Is there a gap in a qutrit chain with the moves 01 ↔ 10 and 11 ↔ 21?

Each site of an infinite chain has the states |0⟩, |1⟩, |2⟩, and H = Σhᵢ, where hᵢ acts on 2 consecutive sites as P₁ + P₂ + P₃, with orthogonal projectors on
P₁: |01⟩ − 2|10⟩
P₂: 2|11⟩ + 3|21⟩
P₃: the span of |02⟩, |12⟩, |20⟩
Bound Δ, the infimum of the positive spectrum over all finite defects and domain walls between zero-energy states.

All bounds are rounded outwards (lower ones down, upper ones up). The percentage width comes from the printed bounds, as does the percentage after “at least”, which is rounded down.

The moves conserve the count N(1) + N(2). Up to period 3, the repeating patterns on which no term acts are 0 and 2.

Upper bounds. H maps a finite defect in such patterns only to other shapes and positions of it, and any positive level among these is at least Δ (z is the Bloch phase per step, tried at ±1). A search of hundreds of defects for low levels gave these examples:
- …000 222… cannot move. On it H = 1.
- …000 1 000… only hops, in steps of 1. On it 5H = 5 − 2z − 2z⁻¹. At z = 1 this is 1/5.

On 3 sites, h₁+h₂ splits the strings on which it acts into connected classes:
001 010 100: [[1,−2,0], [−2,5,−2], [0,−2,4]]/5, eigenvalues 0, 3/5, 7/5
002 (and 4 more with this spectrum): 1
011 021 101 110 201 210: [[33,30,−26,0,0,0], [30,110,0,0,0,0], [−26,0,65,−26,0,0], [0,0,−26,72,0,30], [0,0,0,0,78,−26], [0,0,0,30,−26,97]]/65, characteristic polynomial (5x − 3)(x − 1)(5x − 7)(x − 2)(65x² − 130x + 16), eigenvalues (65 − 7√65)/65, 3/5, 1, 7/5, …
012 102 (and 1 more with this spectrum): [[6,−2], [−2,9]]/5, eigenvalues 1, 2
020 (and 2 more with this spectrum): 2
111 121 211 221: [[8,6,6,0], [6,22,0,0], [6,0,13,6], [0,0,6,9]]/13, characteristic polynomial 2197x⁴ − 8788x³ + 10985x² − 4394x + 324, eigenvalues 0.0944, 0.576, 1.42, 1.91

A short certificate, checked exactly, is M = 0.8{h₁,h₂} + 0.2{h₂,h₃} + {h₁,h₃} + ΣᵢΣ_P aᵢ(P) Pᵢ ≥ 0, where h = ΣP:
projector | a₁, a₂, a₃ | 1 − Σa
P₁ | 0.35, 0.4, 0.09 | 0.16
P₂ | 0, 0.5, 0.34 | 0.16
P₃ | 0.1, 0.7, 0.04 | 0.16
The anticommutators have total weight 1 at each distance up to 2, as in H², and farther terms commute and have products ≥ 0. So the translates of M add up to at most H² − 0.16H, and Δ ≥ 0.16.

Lower bounds. Let εₘ be the least nonzero level of m consecutive terms with open ends. Terms more than 1 apart commute, so their products are ≥ 0, and ‖h‖ ≤ 1. Squaring the block and adding its translates, as Knabe did, then gives Δ ≥ (mεₘ − 1)/(m − 1), which no length below makes positive. Gosset and Mozgunov's weights j(m + 1 − j) on the terms give (28/27)(ε₆ − 3/28) at m = 6. More flexibly, a semidefinite program makes Σᵢⱼhᵢhⱼ/(m − |i − j|) − γΣhᵢ/m + Y⊗1 − 1⊗Y ≥ 0 on the block, where Y acts on the excited states of m − 1 terms, within each class of strings that they connect. Over all translates Y cancels and only distant products are missing, so H² ≥ γH and Δ ≥ γ.
m | largest matrix | εₘ ≥ | in the class of | Gosset–Mozgunov | unknowns in Y | γ | seconds
2 | 6 | 0.0943 | 111 | none | 5 | fails (≈ −0.37) | 0.02
3 | 16 | 0.1255 | 0011 | none | 48 | 0.199999 | 0.1
4 | 40 | 0.1221 | 00011 | none | – | not run | 0.04
5 | 120 | 0.1207 | 000011 | none | – | not run | 0.09
6 | 336 | 0.1201 | 0000011 | 0.0134 | – | not run | 0.6

What mattered at m = 3. Each version of that inequality is limited by a worst block state (uncertified), whose products at distance 0, 1, … add up to about the best γ, in units of its energy. With Y = 0 it has 3, 51, 46% of its energy on successive terms, whereas Y forces equal shares.
version | % of its energy in the leading parts of h | products by distance | γ
Y = 0 | P₂: 51, P₃: 42, P₁: 7 | 1.000, −1.322, 0.033 | none
no products beyond distance 1 | P₁: 65, P₂: 20, P₃: 15 | 1.000, −0.841 | 0.159
full | P₁: 100 | 1.000, −0.800, ≈0 | 0.199999

So 0.199999 ≤ Δ ≤ 1/5, a width of under 0.001% of the upper bound. The level ε₆ ≤ 0.1202, with <1, <1, 2, 5, 50, 43% of its energy on successive terms, lies at least 39% below Δ: the ends put it inside the bulk gap.